Magnetization steps of spins 1/2 on a ring of 10 with one edge capped

All 11 sites have spin s = 1/2. H = Σ J Sᵢ·Sⱼ over 12 bonds:
J = 1 on 1–2, 1–10, 1–11, 2–3, 2–11, 3–4, 4–5, 5–6, 6–7, 7–8, 8–9, 9–10
Bound the lowest energy E(S) of each total spin. With M the total Sᶻ, which M are provably the ground state's in H − hM?

Bounds on E(S) are rounded outwards (lower ones down, upper ones up), and the largest ε is rounded up. Gaps, steps and percentages come from the printed numbers.

The polarized state has E(11/2) = 12×0.25 = 3. A magnon Σ uᵢS⁻ᵢ lowers this by ε if εuᵢ = Σⱼ J sⱼ(uᵢ − uⱼ). Here Σⱼ J sⱼ is 1.5 on {1,2} and 1 on {3…11}, which leads to ε(ε⁵ − (11/2)ε⁴ + 11ε³ − (77/8)ε² + (55/16)ε − 11/32)(ε⁵ − (13/2)ε⁴ + (31/2)ε³ − (131/8)ε² + (115/16)ε − 29/32) = 0. The largest ε is just under 2.2511. Magnons are bosons whose hard cores and SᶻSᶻ repulsion (J > 0) only raise the energy, so E(11/2 − k) ≥ 3 − 2.2511k, and ε is the saturation field.

For S = 3/2, split H − 0.2M into solvable pieces, whose minima add up to a lower bound. S(A) sums the spins on the sites A, and a ⊗ b → c gives the sizes of two spins and of their sum. M′ is a piece's own M:
  0.2 S₁·S₁₀ − 0.2M′ is least at 1/2 ⊗ 1/2 → 0: 0.2×(−0.75) − 0.2×0 = −0.15; likewise S₂·S₃
  0.2 S₄·S₅ − 0.2M′ is least at 1/2 ⊗ 1/2 → 0: 0.2×(−0.75) − 0.2×0 = −0.15; likewise S₈·S₉
  0.2 S₆·S₇ − 0.2M′ is least at 1/2 ⊗ 1/2 → 0: 0.2×(−0.75) − 0.2×0 = −0.15
  0.8 S₃·S(2,4) is least at 1/2 ⊗ 1 → 1/2: 0.8×(−1) = −0.8; likewise S₁₀·S(1,9)
  0.2 S₄·S(3,5) is least at 1/2 ⊗ 1 → 1/2: 0.2×(−1) = −0.2; likewise S₉·S(8,10)
  0.6 S₅·S(4,6) is least at 1/2 ⊗ 1 → 1/2: 0.6×(−1) = −0.6; likewise S₈·S(7,9)
  0.4 S₆·S(5,7) is least at 1/2 ⊗ 1 → 1/2: 0.4×(−1) = −0.4; likewise S₇·S(6,8)
  0.5 S(1,2,11)² is least at spin 1/2: 0.5×0.75 = 0.375
Bonds in several pieces get their full J: 0.8 + 0.2 = 1 on 1–10, 3–4; 0.6 + 2×0.2 = 1 on 4–5; 0.6 + 0.4 = 1 on 5–6; 2×0.4 + 0.2 = 1 on 6–7 (and bonds equivalent by symmetry). The pieces' fields total 0.2 on 1…10; 0 on 11. The field missing on single spins costs at most 0.2×(1/2) = 0.1. Subtract the squares' s(s+1) terms, 1.125. The sum is −2×0.15 − 2×0.15 − 0.15 − 2×0.8 − 2×0.2 − 2×0.6 − 2×0.4 + 0.375 − 0.1 − 1.125 = −5.6, so at M = S, E(S) ≥ −5.6 + 0.2S.

A moment bound minimizes ⟨H⟩ requiring only ⟨O†O⟩ ≥ 0 for spin polynomials O of a given degree (at degree 3, scalars and vectors on connected sites), and that S² acts as S(S+1) in the moments used. From degree 2 it also uses two facts about a sector's lowest state: ⟨[H, Sᵢ·Sⱼ×Sₖ]⟩ = 0, and ⟨[O, [H, O]]⟩ ≥ 0 for O = Σ c Sᵢ·Sⱼ. At S = 3/2 the sizes are 30 (<0.1 s), 540 (0.5 s) and 873 (0.9 s) moments. Certified bounds on E(S), with the pieces retuned for each S:
S | multiplets | magnons ≥ | pieces ≥ | degree 1 ≥ | degree 2 ≥ | degree 3 ≥ | trial ≤
9/2 | 10 | 0.748 | 0.500 | −3.628 | 0.748 | 0.748 | 0.749
7/2 | 44 | −1.503 | −1.500 | −5.275 | −1.260 | −1.207 | −1.184
5/2 | 110 | −3.754 | −3.500 | −6.522 | −2.984 | −2.906 | −2.864
3/2 | 165 | −6.005 | −5.300 | −7.367 | −4.199 | −4.129 | −4.097
1/2 | 132 | −8.256 | −5.500 | −7.797 | −4.725 | −4.703 | −4.696

Relative to the spectrum's width, about 3 + 4.696 = 7.696, the worst gaps to the trial energies are 46% for magnons (at S = 1/2), 16% for pieces (at S = 3/2), 57% for degree 1 (at S = 9/2), 1.6% for degree 2 (at S = 5/2) and 0.55% for degree 3 (at S = 5/2).

M = S is lowest wherever its trial energy − hS is below the lower bound − hS′ of every other spin S′. That proves these steps below saturation:
  M = 1/2 between h = 0 and −4.129 + 4.696 = 0.567
  M = 3/2 between h = −4.097 + 4.703 = 0.606 and −2.906 + 4.097 = 1.191
  M = 5/2 between h = −2.864 + 4.129 = 1.265 and −1.207 + 2.864 = 1.657
  M = 7/2 between h = −1.184 + 2.906 = 1.722 and 0.748 + 1.184 = 1.932
  M = 9/2 between h = 0.749 + 1.207 = 1.956 and 3 − 0.749 = 2.251
The widest of these, at 3/11 of the full M, spans 26% of the saturation field.